Spin conditions in density-matrix bounds: HAlS with S–Al–H at 105°, (4e, 4o)

The model geometry is linear, with these bond lengths in Å: Al–S 2.00; Al–H 1.57. From there the angle S–Al–H is set to 105°. H is the Coulomb Hamiltonian of 4 electrons in the 4 natural orbitals of a CASSCF/cc-pVDZ solution, averaged equally over ³A′ and ¹A′, with 13 inner orbitals (11 a′, 2 a″) kept full. This finite model is defined by its integrals in double precision, and its lower bounds say nothing about the continuum.

Orbitals (Cs labels; main atomic weights):
1 (a″): π(Al–S); S 3p 87%, Al 3p 12%
2 (a′): in-plane π(Al–S); S 3p 56%, Al 3p 27%
3 (a′): in-plane π*(Al–S); S 3p 43%, Al 3p 31%
4 (a″): π*(Al–S); Al 3p 63%, S 3p 12%, non-valence 25%

The determinant Φ with occupations |2110⟩ and unpaired spins up lies at −639.9878 hartree. E is H's lowest triplet eigenvalue, in millihartree (mEh) from there, and −E will be called the correlation energy. How much does each way of imposing the spin tighten the lower bound, and can the bounds order the triplet and the singlet of this H?

Energy bounds are rounded outwards (lower ones down, upper ones up). The gaps and percentages that follow come from the printed numbers, and are rounded up where marked ≤.

⟨H⟩ is linear in the one- and two-electron density matrices (the moments), so its minimum under conditions that every state obeys is a lower bound, here certified in interval arithmetic. The minimizing moments are called the optimum. With annihilators a, occupations n = a†a and their total N, ⟨B†B⟩ ≥ 0 for any linear combination B of monomials aa (D), a†a† (Q) or a†a (G). For aaa (T1) or a†aa (T2), the three-electron terms cancel in ⟨B†B + BB†⟩ ≥ 0. T2′ is ⟨B†B + CC†⟩ ≥ 0, where C is of type a†aa and B adds single annihilators to it.

Full CI (7 ³A′ functions) gives a state Ψ with the leading weights |2110⟩ 0.9908, |0112⟩ 0.0070, |1201⟩ 0.0012, |1111⟩ 0.0003, |1021⟩ 0.0003 and occupations 1.984, 1.001, 0.999, 0.016. Ψ proves E ≤ −6.831 and is numerically exact, so a lower bound's gap to that is its own slack. The lowest singlet (¹A′, led by |2200⟩ 0.860, |2020⟩ 0.121) is at most −41.863 and the lowest quintet (⁵A′, led by |1111⟩ 1.00) is at most 283.1.

With only ⟨X(N − 4)⟩ = 0, for X = 1 or a†a, every spin is admitted, so the singlet caps the bound at −41.863. ⟨X(S_z − 1)⟩ = 0 admits every S ≥ 1. ⟨S²⟩ = 2 on spin-averaged moments admits mixtures, such as 2/3 singlet and 1/3 quintet (2/3×0 + 1/3×6 = 2). Those trial states give 2/3×(−41.863) + 1/3×283.1 ≈ 66.5, which is above E, so this mixture does no harm. One can also fix ⟨S²⟩ together with any S_z of the triplet. In the top component, S_z = 1, which is Ψ's and has 3 ↑ and 1 ↓ electrons, ⟨S₋S₊⟩ = 2 − 1×2 = 0, so ⟨XS₊⟩ = 0 as well.

Lower bounds on E, with gaps over the correlation energy:
imposed | moments | DQG | DQG+T1 | DQG+T1+T2′ | seconds | ⟨S²⟩ at DQG
no spin | 50 | −43.9 (543%) | −42.8 (527%) | −42.0 (515%) | 0.02/0.02/0.05 | 0.00
S², averaged | 50 | −8.410 (23%) | −7.026 (2.9%) | −6.848 (0.25%) | 0.02/0.02/0.05 | 2.00
S_z = 1 alone | 110 | −6.832 (≤ 0.015%) | −6.832 (≤ 0.015%) | −6.832 (≤ 0.015%) | 0.02/0.03/0.08 | 2.00
S², S_z = 0 | 110 | −8.163 (19%) | −6.945 (1.7%) | −6.841 (0.15%) | 0.03/0.04/0.1 | 2.00
S², S_z = 1, S₊ | 110 | −6.832 (≤ 0.015%) | −6.832 (≤ 0.015%) | −6.832 (≤ 0.015%) | 0.02/0.03/0.08 | 2.00

The top component closes 99.9% of the averaged DQG gap. In a true triplet, the projection theorem gives that component's n↑, n↓ = n/2 ± 1/2 ⟨s·S⟩ for an orbital with occupation n and spin s. At the DQG optima (uncertified):
orbital | n↑, n↓ in Ψ | top component | averaged n | averaged ⟨s·S⟩ | implied n↑, n↓
1 | 0.993, 0.991 | 0.993, 0.991 | 1.973 | 0.012 | 0.993, 0.981
2 | 1.000, 0.001 | 1.000, 0.001 | 1.015 | 0.989 | 1.002, 0.013
3 | 0.999, 0.000 | 0.999, 0.000 | 0.988 | 0.992 | 0.990, −0.002
4 | 0.009, 0.007 | 0.009, 0.007 | 0.024 | 0.007 | 0.016, 0.009
No triplet has n₂↑ = 1.002 or n₃↓ = −0.002.

With averaged moments, the DQG optimum violates T1, for example on orbitals 1 [π(Al–S)], 2 [in-plane π(Al–S)] and 4 [π*(Al–S)]. For B = a₄↑a₂↓a₁↑ (braces are anticommutators), {B†, B} = n₁↑n₂↓n₄↑ + (1−n₁↑)(1−n₂↓)(1−n₄↑) = 1 − n₁↑ − n₂↓ − n₄↑ + n₁↑n₂↓ + n₁↑n₄↑ + n₂↓n₄↑ has the mean 0.001 in the averaged Ψ, but −0.002 in that optimum.

With averaged moments, the DQG optimum violates T2, for example on orbitals 2 [in-plane π(Al–S)] and 4 [π*(Al–S)]. For B = a†₄↓a₄↑a₂↓, {B†, B} = n₂↓n₄↑(1−n₄↓) + (1−n₂↓)(1−n₄↑)n₄↓ = n₄↓ + n₂↓n₄↑ − n₂↓n₄↓ − n₄↑n₄↓ has the mean 0.001 in the averaged Ψ, but −0.002 in that optimum.

The singlet is bounded with averaged moments and ⟨S²⟩ = 0. With the top component's bounds and the two trial energies, that encloses its height above the triplet.
conditions | singlet ≥ | at least | at most
DQG | −43.675 | −43.675 − (−6.831) = −36.844 | −41.863 − (−6.832) = −35.031
DQG+T1 | −42.682 | −42.682 − (−6.831) = −35.851 | −41.863 − (−6.832) = −35.031
DQG+T1+T2′ | −41.912 | −41.912 − (−6.831) = −35.081 | −41.863 − (−6.832) = −35.031
DQG proves that the singlet is the lower of the two in these orbitals, and the last rung pins the splitting to a width of 0.050, or 0.14% of the trial energies' difference.